Bose–Hubbard model on the chain at filling 1/2

Each site of the infinite chain holds any number of bosons, n = b†b. A site has 2 neighbours.
H = −Σ_⟨ij⟩ K_ij + Σ u_i, with K_ij = b_i†b_j + h.c. and u = 2n(n − 1).
Bound e, the lowest energy per site at mean density ⟨n⟩ = 1/2.

Bounds and percentage ranges are rounded outwards (lower ends down, upper ends up). Gaps and other percentages come from the printed numbers.

Anderson's bound writes H as a sum of overlapping cluster Hamiltonians h, each at least its lowest level. A chemical potential handles the density: replacing u by v = u + 0.5n shifts e by 0.25. Each h conserves N = Σ n, so small N can be diagonalized (levels at or near the minimum are rounded down, to certified floors). For the tail of large N, h is bounded by a sum of one-site floors, since ±K_ij ≤ n_i + n_j.
A bond has h = −K₁₂ + ½(v₁ + v₂). On |1, 1⟩, |2, 0⟩ (symmetrized) it is [1/2, −2; −2, 5/2]. For N = 0…2 the lowest levels are 0, −0.75001, −0.7361. For whole n the floor is n² − 1.75n ≥ n − 1.75 on each end, so h ≥ N − 3.5, which is at least −0.5 from N = 3 on. So e ≥ −0.25 − 0.75001 ≥ −1.0001.

For the star of bonds around a site, let h be 0.53u + 0.58n at the centre, plus the mean of 0.47u + 0.55n − K over its 2 neighbours. For N = 0…3 the lowest levels are 0, −0.29587, −0.29581, 0.0168. For whole n the floor is 1.06n² − 1.48n ≥ 0.7n − 1.12 on the centre and 0.47n² − 0.695n ≥ 0.7n − 0.925 on each of 2 tips, so h ≥ 0.7N − 2.97, which is at least −0.17 from N = 4 on. The stars add up to H with u replaced by u + 1.13n, so e ≥ −0.565 − 0.29587 ≥ −0.8609.

Trial states bound e from above. The best Gutzwiller product of one-site states that was found has probabilities P(0), P(1), … ≈ 0.537, 0.427, 0.035, 0.001, <0.001, … with |⟨b⟩| = 0.66. From its unrounded amplitudes, on-site energy 0.1502 and hopping −0.8751 give e ≤ −0.7249. Products of clusters of 2 sites, holding 1/2 of the bonds, give −0.7487. Matrix-product states of bond dimension 2, 4, 8 and 12 give −0.7934, −0.8010, −0.8022 and −0.8022.

In the table, a cluster's bonds first have equal weights within a class, each with its share of its ends. Then each u, n and bond gets its own weight. The chemical potential is optimized for every entry. Sectors up to the listed N are certified one by one, on symmetric states, which hold the lowest level by Perron–Frobenius. An asterisk means that the tail's floor is reached, so a higher N could do better. Gaps from the reweighted bounds to −0.8022 are relative to T = 0.900, the size of the hopping energy in the matrix-product state.
clusters | sites | N ≤ | states in the largest sector | e ≥ (equal) | e ≥ (reweighted) | gap | seconds
bonds | 2 | 24 | 13 | −1.0001 | −1.0001 | 22% | 0.06
stars | 3 | 5 | 12 | −0.8611 | −0.8609 | 6.5% | 0.05
4 consecutive sites | 4 | 6 | 44 | −0.8647 | −0.8547 | 5.8% | 0.07
5 consecutive sites | 5 | 8 | 255 | −0.8346 | −0.8277 | 2.8% | 0.2
6 consecutive sites | 6 | 11 | 2184 | −0.8381 | −0.8257 | 2.6% | 0.8
7 consecutive sites | 7 | 12 | 9324 | −0.8249 | −0.8164 | 1.6% | 2
8 consecutive sites | 8 | 14 | 58200 | −0.8271 | −0.8155 | 1.5% | 15
9 consecutive sites | 9 | 13 | 101850 | −0.8197 | −0.8115* | 1.0% | 37

For the 9 consecutive sites, leaving the weights of n, of u or of the bonds unoptimized gives −0.8156, −0.8167 or −0.8187. With all weights free, also making equivalent sites agree on every P(n) up to n = 4 gives −0.8113. Thus −0.8113 ≤ e ≤ −0.8022, and the Gutzwiller bound is too high by 8.5% to 9.6% of T.

With the hopping scaled by s, using reweighted 7 consecutive sites:
s | e ≥ | Gutzwiller e ≤ | its largest |⟨b⟩|
1/4 | −0.1777 | −0.1412 | 0.56
1/2 | −0.3777 | −0.3142 | 0.61
3/4 | −0.5923 | −0.5117 | 0.64
5/4 | −1.0465 | −0.9478 | 0.67
3/2 | −1.2809 | −1.1770 | 0.68
2 | −1.7577 | −1.6470 | 0.69
As e is concave in s, the true hopping energy at s = 1 is at least (−1.7577 + 0.8022)/1 = −0.9555 and at most (−0.8022 + 0.3777)/0.5 = −0.849.